Ising network of six spins with a uniform cavity mode

With Pauli matrices X, Y, Z, and no cut-off on the quanta, whose energy is the unit,
H = h + a†a + gV(a + a†), g = 0.4,
h = X₁ + X₂ + X₃ + X₄ + X₅ + X₆ − 0.5(Z₁Z₂ + Z₁Z₅ + Z₂Z₃ + Z₂Z₆ + Z₃Z₄ + Z₃Z₆ + Z₄Z₅ + Z₄Z₆ + Z₅Z₆),
V = Z₁ + Z₂ + Z₃ + Z₄ + Z₅ + Z₆.
Enclose the lowest energy E.

Bounds are rounded outwards (lower ones down, upper ones up). Gaps come from the printed numbers.

h has the lowest level −6.837. With |A|² = A†A, dropping |a + gV|² leaves h − 0.16V² ≥ −11.259, where
V² = 6 + 2(Z₁Z₂ + Z₁Z₃ + Z₁Z₄ + Z₁Z₅ + Z₁Z₆ + Z₂Z₃ + Z₂Z₄ + Z₂Z₅ + Z₂Z₆ + Z₃Z₄ + Z₃Z₅ + Z₃Z₆ + Z₄Z₅ + Z₄Z₆ + Z₅Z₆).
The bound ignores the commutators
C = [h, V] = −2i(Y₁ + Y₂ + Y₃ + Y₄ + Y₅ + Y₆),
D = [V, C] = −4(X₁ + X₂ + X₃ + X₄ + X₅ + X₆),
C†C = 24 + 8(Y₁Y₂ + Y₁Y₃ + Y₁Y₄ + Y₁Y₅ + Y₁Y₆ + Y₂Y₃ + Y₂Y₄ + Y₂Y₅ + Y₂Y₆ + Y₃Y₄ + Y₃Y₅ + Y₃Y₆ + Y₄Y₅ + Y₄Y₆ + Y₅Y₆).

Eigenstates have ⟨[H, Va]⟩ = ⟨(C − V)a − gV²⟩ = 0. Adding cg times this and its adjoint turns the square into |a + g(1 − c)V − gcC|², and leaves h − g²[(1 + c²)V² − c(1 − c)D + c²C†C]. Its lowest level, a lower bound on E for any c, is at least −11.237 at c = 0.02, −11.228 at 0.03, −11.218 at 0.05, −11.230 at 0.1 and −11.295 at 0.15 (near the best of eleven values tried, 30 ms in all). For c = 0.05 the operator is
h − 0.1604V² + 0.0076D − 0.0004C†C = −0.972 + 0.9696(X₁ + X₂ + X₃ + X₄ + X₅ + X₆) − 0.0032(Y₁Y₂ + Y₁Y₃ + Y₁Y₄ + Y₁Y₅ + Y₁Y₆ + Y₂Y₃ + Y₂Y₄ + Y₂Y₅ + Y₂Y₆ + Y₃Y₄ + Y₃Y₅ + Y₃Y₆ + Y₄Y₅ + Y₄Y₆ + Y₅Y₆) − 0.8208(Z₁Z₂ + Z₁Z₅ + Z₂Z₃ + Z₂Z₆ + Z₃Z₄ + Z₃Z₆ + Z₄Z₅ + Z₄Z₆ + Z₅Z₆) − 0.3208(Z₁Z₃ + Z₁Z₄ + Z₁Z₆ + Z₂Z₄ + Z₂Z₅ + Z₃Z₅).

The adiabatic bound works with the coordinate q = (a + a†)/2 instead. The zero-point energy of an oscillator of frequency κ gives a†a ≥ (1 − κ²)q² − (1 − κ)/2, and what is left can be minimized at each q. The lowest level of h + 0.8qV is concave in q, so it lies above its chords, and its slope is at most 4.8 in size. At q = 0, ±0.4, …, ±2.8 it is at least −6.838, −8.108, −9.751, −11.48, −13.257, −15.064, −16.894, −18.739. With κ = 0.05 the worst piece is −5.914 − 4.575q + 0.9975q² − 0.475, at q ≈ 2.293, so E ≥ −11.635. A finer and wider grid gives −11.633 at κ = 0.05, and a coherent state at q = 2.3 gives E ≤ −11.144.

Ritz gives −8.107 with 1 quantum, −9.008 with 2, −10.109 with 4, −10.969 with 8 and −11.15617 with 16. From below, E ≥ x if every 64×64 pivot Fₙ = h + n − x − (n + 1)g²VFₙ₊₁⁻¹V is positive, where a completed square shows Fₙ ≥ n/2 for large n. With that and Ritz at 43 quanta, E is in [−11.1565282, −11.1565281] (0.2 s). Relative to the shift from h's level (≈ 4.32) the gaps are 2.4% (square), 1.4% (commutator) and 11% (adiabatic).

uncertified means | h | V² | D | C†C
lowest level at c = 0 | −6.06 | 32.50 | 8.26 | 19.93
at c = 0.05 | −6.02 | 32.75 | 7.94 | 20.41
Ritz state, with ⟨a†a⟩ ≈ 5.2 | −5.90 | 33.27 | 7.19 | 23.42

As g varies, with the lower bounds on the left:
g | square | commutator (c) | adiabatic (κ) | E | coherent state
0.1 | −7.030 | −7.013 (0.2) | −7.153 (0.6) | [−6.975, −6.974] | −6.863
0.2 | −7.704 | −7.660 (0.15) | −7.950 (0.2) | [−7.559, −7.558] | −7.506
0.3 | −9.072 | −9.024 (0.1) | −9.400 (0.1) | [−8.941, −8.940] | −8.919
0.4 | −11.259 | −11.218 (0.05) | −11.633 (0.05) | [−11.157, −11.156] | −11.144
0.6 | −18.053 | −18.023 (0.03) | −18.477 (0) | [−17.983, −17.982] | −17.974
0.8 | −27.921 | −27.899 (0.02) | −28.368 (0) | [−27.870, −27.869] | −27.866